Partition function of an Ising spin glass on the Grötzsch graph

Spins σ = ±1 on sites a to k have H = −ΣJσσ′ over 20 bonds.
J = 1: bf, ce, eh, fk
J = −1: ab, bc, df, ik
J = 2: ag, cg, cj, ei, gk
J = −2: ad, ai, bh, de, dj, hk, jk
Bound ln Z at kT = 3.

Bounds are rounded outwards (lower ones down, upper ones up), and the gaps between them come from the printed numbers.

As a trial state, keep only the tree ag, bf, bh, cg, cj, de, dj, ei, hk, jk. Correlations multiply along it, with t₁ = tanh(1/3) = 0.3215 and t₂ = tanh(2/3) = 0.5828, so the other bonds' J⟨σσ⟩ are: ab via gcjkh, t₂⁶; ad via gcj, 2t₂⁴; ai via gcjde, −2t₂⁶; bc via hkj, t₂⁴; ce via jd, t₂³; df via jkhb, −t₁t₂⁴; eh via djk, t₂⁴; fk via bh, t₁t₂²; gk via cj, −2t₂³; ik via edj, t₂⁴. Gibbs–Bogoliubov adds (t₁t₂² − t₂³ + 5t₂⁴ − t₁t₂⁴ − t₂⁶)/T to 11 ln 2 + 9 ln cosh(2/3) + ln cosh(1/3), so ln Z ≥ 9.683. Retuning the tree's correlations gives 9.789, with dj moving most, to −0.81.

If a random tree contains each bond with probability ρ, then H is the mean of tree models with couplings J/ρ, and convexity bounds ln Z from above. With the two trees
ab, ad, ai, bc, ce, cg, df, eh, hk, jk
ag, bf, bh, cj, de, dj, ei, fk, gk, ik
equally likely, ln Z ≤ 11 ln 2 + 4 ln cosh(2/3) + 6 ln cosh(4/3) ≤ 12.699. Weighting all spanning trees by Π|J| makes ρ = |J| times the effective resistance: it runs from about 0.36 on ce to about 0.62 on bh. The unrounded values give 12.545.

Any n sites can hold Σρ ≤ n − 1, and within that limit the best ρ evens out |J|/ρ. Taking the densest part each time, and then contracting it, gives the bonds among a, b, c, d, e, g, h, i, j, k, with Σ|J| = 29 for nine tree bonds; then bf, df, fk, with Σ|J| = 3 for one tree bond. So ln Z ≤ 11 ln 2 + 9 ln cosh(29/27) + ln cosh(1) ≤ 12.481, whatever the signs.

Splitting Z by the relative signs of some spins merges them into one, which feels the sum of their fields. Each line bounds one branch's ln Z with its own best ρ, after any constant ΣJσσ′/T among the merged spins.
d = i: field −4a − f − 2j − k; 10 ln 2 + ln cosh(4/3) + 4 ln cosh(13/12) + 3 ln cosh(1) + ln cosh(2/3) ≤ 11.1423
d = −i: field −4e − f − 2j + k; 10 ln 2 + ln cosh(4/3) + 8 ln cosh(1) ≤ 11.1091
d = i = k: field −4a + 2g − 2h − 4j; −1/3 + 9 ln 2 + 4 ln cosh(4/3) + 2 ln cosh(1) + ln cosh(2/3) + ln cosh(1/3) ≤ 9.865
d = i = −k: field −4a − 2f − 2g + 2h; 1/3 + 9 ln 2 + 2 ln cosh(4/3) + 4 ln cosh(11/12) + 2 ln cosh(2/3) ≤ 9.889
d = −i = k: field −4e + 2g − 2h − 4j; 1/3 + 9 ln 2 + 2 ln cosh(4/3) + 2 ln cosh(7/6) + 3 ln cosh(1) + ln cosh(1/3) ≤ 10.475
d = −i = −k: field −4e − 2f − 2g + 2h; −1/3 + 9 ln 2 + ln cosh(4/3) + ln cosh(1) + 5 ln cosh(14/15) + ln cosh(2/3) ≤ 9.174
The table sums Z over these branches and those of further splits, giving each its own retuned tree for the lower bound. The spins are picked greedily for the upper bound, in an untimed search. Gaps are relative to ln Z − 11 ln 2, which by enumeration is 2.786.
spins merged | ln Z ≥ | ln Z ≤ | gap | time
di | 9.990 | 11.819 | 66% | 0.1 s
dik | 10.244 | 11.339 | 39% | 0.2 s
dikc | 10.343 | 10.945 | 22% | 0.3 s
dikcb | 10.403 | 10.580 | 6.4% | 0.3 s
dikcba | 10.407 | 10.479 | 2.6% | 0.4 s
dikcbae | 10.411 | 10.412 | 0.036% | 0.1 s

Of ten rings of 4 bonds, abfd, adei, cgkj and dfkj are frustrated; of 31 rings of 5 bonds, 18 are frustrated. Enumeration gives the levels −22 (×2), −20 (×6), −18 (×14), −16 (×24), … and ln Z = 10.411. Bethe's choice ρ = 1 gives 10.551, which the bounds already show to be too high. At other temperatures, without branching, ln Z is bounded as follows.
T | tree ≥ | exact | reweighted ≤
12 | 7.75 | 7.82 | 7.98
6 | 8.13 | 8.38 | 8.99
3/2 | 16.04 | 16.34 | 22.17
3/4 | 30.20 | 30.25 | 43.37